Order of two Bloch levels at M in a hexagonal lattice with space group P6/mcc

A particle in the infinite continuum has H = −∇² + V, with

V = 0.5 C₁ + 0.3 C₂
C₁ = cos(2x − y) + cos(x − 2y) + cos(x + y)
C₂ = [cos(3x − 2y) − cos(3x − y) − cos(2x − 3y) + cos(2x + y) + cos(x − 3y) − cos(x + 2y)] cos z

The coordinates are the phases bᵢ·r of the cell's reciprocal basis, so ∇² = ∂x² + ∂x∂y + ∂y² + 0.25∂z², with energies in units of ħ²b₁²/2m. Reciprocal vectors G = (h, j, l) have integer entries, and |G|² = h² + hj + j² + 0.25l².

At Bloch vector k = (1/2, 0, 0), sector A is even under (x, y, z) → (−x, −x + y, z + π), (−x, −x + y, −z + π) and (x, x − y, z + π). Sector B is even under (x, y, −z) and (x, x − y, z + π), and odd under (−x, −x + y, z + π). Bound their lowest levels, E_A and E_B, and Δ = E_B − E_A.

Bounds and percentage ranges are rounded outwards (lower limits down, upper ones up). Percentages, and bounds on Δ for this V, come from the printed numbers.

Term by term V ≥ −(0.5×3 + 0.3×6) = −3.3, and subdividing the cell proves V ≥ v = −1.6.

Sector A has symmetrized waves of kinetic energy 0.25, 0.75, 1.25, …, of which 18 are needed.

function | kinetic energy t | mean square
f₁ = cos(x/2) | 0.25 | 1/2
f₂ = cos(3x/2 − y) + cos(x/2 + y) | 1.75 | 1
f₃ = cos(3x/2 − y) cos z − cos(x/2 + y) cos z | 2 | 1/2
f₄ = cos(3x/2 − 2y) + cos(x/2 − 2y) | 3.25 | 1
f₅ = cos(3x/2 − 2y) cos z − cos(x/2 − 2y) cos z | 3.5 | 1/2
f₆ = cos(5x/2 − y) + cos(3x/2 + y) | 4.75 | 1
f₇ = cos(5x/2 − y) cos z − cos(3x/2 + y) cos z | 5 | 1/2
f₈ = cos(5x/2 − 2y) cos z − cos(x/2 + 2y) cos z | 5.5 | 1/2
f₉ = cos(5x/2) | 6.25 | 1/2
f₁₀ = cos(5x/2 − 3y) + cos(x/2 − 3y) | 7.75 | 1
f₁₁ = cos(5x/2 − 3y) cos z − cos(x/2 − 3y) cos z | 8 | 1/2
f₁₂ = cos(7x/2 − 2y) + cos(3x/2 + 2y) | 9.25 | 1
f₁₃ = cos(7x/2 − 2y) cos z − cos(3x/2 + 2y) cos z | 9.5 | 1/2
f₁₄ = cos(7x/2 − y) cos z − cos(5x/2 + y) cos z | 10 | 1/2
f₁₅ = cos(5x/2 − 4y) cos z − cos(3x/2 − 4y) cos z | 12.5 | 1/2
f₁₆ = cos(7x/2 − 4y) cos z − cos(x/2 − 4y) cos z | 14.5 | 1/2
f₁₇ = cos(9x/2 − 2y) cos z − cos(5x/2 + 2y) cos z | 15.5 | 1/2
f₁₈ = cos(9x/2 − 3y) cos z − cos(3x/2 + 3y) cos z | 16 | 1/2

C₁f₁ = (1/2) f₂ + (1/2) f₄ + (1/2) f₆
C₂f₁ = −(1/2) f₇ + (1/2) f₈ − (1/2) f₁₁ + (1/2) f₁₃ − (1/2) f₁₄
Vf₁ = 0.25 f₂ + 0.25 f₄ + 0.25 f₆ − 0.15 f₇ + 0.15 f₈ − 0.15 f₁₁ + 0.15 f₁₃ − 0.15 f₁₄
C₁f₂ = f₁ + (1/2) f₂ + (1/2) f₄ + f₉ + (1/2) f₁₀ + (1/2) f₁₂
C₂f₂ = (1/2) f₃ + (1/2) f₅ − f₈ + (1/2) f₁₁ + (1/2) f₁₄ + (1/2) f₁₅ − (1/2) f₁₆ − (1/2) f₁₇ + (1/2) f₁₈
Vf₂ = 0.5 f₁ + 0.25 f₂ + 0.15 f₃ + 0.25 f₄ + 0.15 f₅ − 0.3 f₈ + 0.5 f₉ + 0.25 f₁₀ + 0.15 f₁₁ + 0.25 f₁₂ + 0.15 f₁₄ + 0.15 f₁₅ − 0.15 f₁₆ − 0.15 f₁₇ + 0.15 f₁₈

So f₁ has energy θ = 0.25, and squared couplings (after normalization) w₂ = 0.25²×2 = 0.125, w₄ = 0.25²×2 = 0.125, w₆ = 0.25²×2 = 0.125, w₇ = 0.15² = 0.0225, w₈ = 0.15² = 0.0225, w₁₁ = 0.15² = 0.0225, w₁₃ = 0.15² = 0.0225 and w₁₄ = 0.15² = 0.0225. Orthogonal to f₁ and f₂, H ≥ t + v ≥ 0.75 − 1.6 = −0.85. So E = −0.86 is a lower bound if the Schur complement of H − E on f₁ and f₂ is nonnegative. Each other function lowers that by at most the product of its couplings over t + v − E, which leaves 1/2 × [[a, b], [b, c]], with
a = 1.11 − 0.125/2.51 − 0.125/4.01 − 0.0225/4.26 − 0.0225/4.76 − 0.0225/7.26 − 0.0225/8.76 − 0.0225/9.26 ≥ 1.01
c = 5.72 − 0.0225/1.26 − 0.125/2.51 − 0.0225/2.76 − 0.09/4.76 − 0.25/5.51 − 0.125/7.01 − 0.0225/7.26 − 0.125/8.51 − 0.0225/9.26 − 0.0225/11.76 − 0.0225/13.76 − 0.0225/14.76 − 0.0225/15.26 ≥ 5.535
|b| = |0.5 − 0.125/2.51 + 0.045/4.76 + 0.0225/7.26 + 0.0225/9.26| ≤ 0.466
As a > 0 and ac ≥ b², E_A ≥ −0.86. From above, f₁ + u f₂ has energy (0.25 + u + 4 u²)/(1 + 2 u²), and u = −0.14 gives E_A ≤ 0.19.

Sector B starts at t = 0.25, 1, 1.25, …, of which 19 are needed.

function | t | mean square
g₁ = sin(x/2) | 0.25 | 1/2
g₂ = sin(3x/2 − y) + sin(x/2 + y) | 1.75 | 1
g₃ = sin(3x/2 − y) cos z − sin(x/2 + y) cos z | 2 | 1/2
g₄ = sin(3x/2 − 2y) − sin(x/2 − 2y) | 3.25 | 1
g₅ = sin(3x/2 − 2y) cos z + sin(x/2 − 2y) cos z | 3.5 | 1/2
g₆ = sin(5x/2 − y) + sin(3x/2 + y) | 4.75 | 1
g₇ = sin(5x/2 − y) cos z − sin(3x/2 + y) cos z | 5 | 1/2
g₈ = sin(5x/2 − 2y) cos z − sin(x/2 + 2y) cos z | 5.5 | 1/2
g₉ = sin(5x/2) | 6.25 | 1/2
g₁₀ = sin(3x/2 − 3y) cos z | 7 | 1/4
g₁₁ = sin(5x/2 − 3y) − sin(x/2 − 3y) | 7.75 | 1
g₁₂ = sin(5x/2 − 3y) cos z + sin(x/2 − 3y) cos z | 8 | 1/2
g₁₃ = sin(7x/2 − 2y) + sin(3x/2 + 2y) | 9.25 | 1
g₁₄ = sin(7x/2 − 2y) cos z − sin(3x/2 + 2y) cos z | 9.5 | 1/2
g₁₅ = sin(7x/2 − y) cos z − sin(5x/2 + y) cos z | 10 | 1/2
g₁₆ = sin(5x/2 − 4y) cos z + sin(3x/2 − 4y) cos z | 12.5 | 1/2
g₁₇ = sin(7x/2 − 4y) cos z + sin(x/2 − 4y) cos z | 14.5 | 1/2
g₁₈ = sin(9x/2 − 2y) cos z − sin(5x/2 + 2y) cos z | 15.5 | 1/2
g₁₉ = sin(9x/2 − 3y) cos z − sin(3x/2 + 3y) cos z | 16 | 1/2

C₁g₁ = −(1/2) g₂ + (1/2) g₄ + (1/2) g₆
C₂g₁ = (1/2) g₇ − (1/2) g₈ + g₁₀ − (1/2) g₁₂ + (1/2) g₁₄ − (1/2) g₁₅
Vg₁ = −0.25 g₂ + 0.25 g₄ + 0.25 g₆ + 0.15 g₇ − 0.15 g₈ + 0.3 g₁₀ − 0.15 g₁₂ + 0.15 g₁₄ − 0.15 g₁₅
C₁g₂ = −g₁ + (1/2) g₂ − (1/2) g₄ + g₉ + (1/2) g₁₁ + (1/2) g₁₃
C₂g₂ = −(1/2) g₃ + (1/2) g₅ − (1/2) g₁₂ + (1/2) g₁₅ + (1/2) g₁₆ − (1/2) g₁₇ − (1/2) g₁₈ + (1/2) g₁₉
Vg₂ = −0.5 g₁ + 0.25 g₂ − 0.15 g₃ − 0.25 g₄ + 0.15 g₅ + 0.5 g₉ + 0.25 g₁₁ − 0.15 g₁₂ + 0.25 g₁₃ + 0.15 g₁₅ + 0.15 g₁₆ − 0.15 g₁₇ − 0.15 g₁₈ + 0.15 g₁₉

Here θ = 0.25, and w₂ = 0.25²×2 = 0.125, w₄ = 0.25²×2 = 0.125, w₆ = 0.25²×2 = 0.125, w₇ = 0.15² = 0.0225, w₈ = 0.15² = 0.0225, w₁₀ = 0.3²/2 = 0.045, w₁₂ = 0.15² = 0.0225, w₁₄ = 0.15² = 0.0225 and w₁₅ = 0.15² = 0.0225. Keeping g₁ and g₂, with E = −0.601 below 1 − 1.6:
a = 0.851 − 0.125/2.251 − 0.125/3.751 − 0.0225/4.001 − 0.0225/4.501 − 0.045/6.001 − 0.0225/7.001 − 0.0225/8.501 − 0.0225/9.001 ≥ 0.7356
c = 5.202 − 0.0225/1.001 − 0.125/2.251 − 0.0225/2.501 − 0.25/5.251 − 0.125/6.751 − 0.0225/7.001 − 0.125/8.251 − 0.0225/9.001 − 0.0225/11.501 − 0.0225/13.501 − 0.0225/14.501 − 0.0225/15.001 ≥ 5.0213
|b| = |−0.5 + 0.125/2.251 − 0.0225/7.001 + 0.0225/9.001| ≤ 0.4452
As a > 0 and ac ≥ b², E_B ≥ −0.601. From above, g₁ + u g₂ has energy (0.25 − u + 4 u²)/(1 + 2 u²), and u = 0.14 gives E_B ≤ 0.182.

So far −0.791 ≤ Δ ≤ 1.042, which leaves the order open. Now let P project on a sector's n functions of least kinetic energy, listed above or not. Ritz's upper bound ignores the rest. Schur's lower bound keeps the couplings to them, but lowers V to −1.6 among them. Aronszajn's lowers W = V + 1.6 ≥ 0 to WP(PWP)⁻¹PW, and also bounds the second level, which Temple's inequality needs.

sector | n | Ritz (upper) | Schur | Aronszajn | Temple | (upper − best lower)/splitting | time
A | 1 | 0.25 | −0.86 | −0.86 | no bound | 2.6×10⁴% | 5 ms
A | 3 | 0.25 | −0.22 | −0.16 | no bound | 9515% | 4 ms
A | 7 | 0.19 | 0.05 | 0.06 | −0.45 | 3017% | 5 ms
A | 16 | 0.131 | 0.100 | 0.102 | −0.110 | 673% | 7 ms
A | 36 | 0.1144 | 0.1061 | 0.1063 | 0.0120 | 188% | 12 ms
A | 82 | 0.107471 | 0.107393 | 0.107394 | 0.105297 | 1.8% | 32 ms
A | 184 | 0.1074021 | 0.1073985 | 0.1073985 | 0.1072509 | 0.084% | 0.1 s
B | 1 | 0.25 | −0.61 | −0.61 | no bound | 2.0×10⁴% | 4 ms
B | 3 | 0.25 | −0.23 | −0.16 | −3.31 | 9515% | 4 ms
B | 7 | 0.19 | 0.05 | 0.06 | −0.63 | 3017% | 4 ms
B | 16 | 0.126 | 0.097 | 0.098 | −0.173 | 650% | 7 ms
B | 36 | 0.1084 | 0.1021 | 0.1022 | 0.0159 | 144% | 12 ms
B | 82 | 0.10329 | 0.10307 | 0.10307 | 0.09717 | 5.1% | 25 ms
B | 182 | 0.1030973 | 0.1030906 | 0.1030906 | 0.1027803 | 0.16% | 0.1 s
B | 237 | 0.10309169 | 0.10309092 | 0.10309093 | 0.10304943 | 0.018% | 0.2 s

Hence −0.00431117 ≤ Δ ≤ −0.00430681, and B is lower. The table's percentages take the splitting as 0.00430899. Among all the levels at this k (uncertified), E_A is band 2 and E_B is band 1.

First-order perturbation theory gives Δ = 0, missing the splitting. Second order gives 0.25 − 0.125/1.5 − 0.125/3 − 0.125/4.5 − 0.0225/4.75 − 0.0225/5.25 − 0.0225/7.75 − 0.0225/9.25 − 0.0225/9.75 ≈ 0.08056 for A, which is provably too low, by about 623% of |Δ|. For B it gives 0.25 − 0.125/1.5 − 0.125/3 − 0.125/4.5 − 0.0225/4.75 − 0.0225/5.25 − 0.045/6.75 − 0.0225/7.75 − 0.0225/9.25 − 0.0225/9.75 ≈ 0.07389, which is provably too low, by 677% to 679% of |Δ|.

By Hellmann–Feynman, ⟨C⟩ is a level's slope in that term's amplitude. Every term has mean 0 in f₁ and g₁. The means in the converged states are uncertified, and the last column is proved.

term | mean in state A | in state B | Δ without the term
C₁ | −0.44 | −0.43 | [−0.00660, −0.00659]
C₂ | −0.15 | −0.17 | [−0.000001, 0.000001]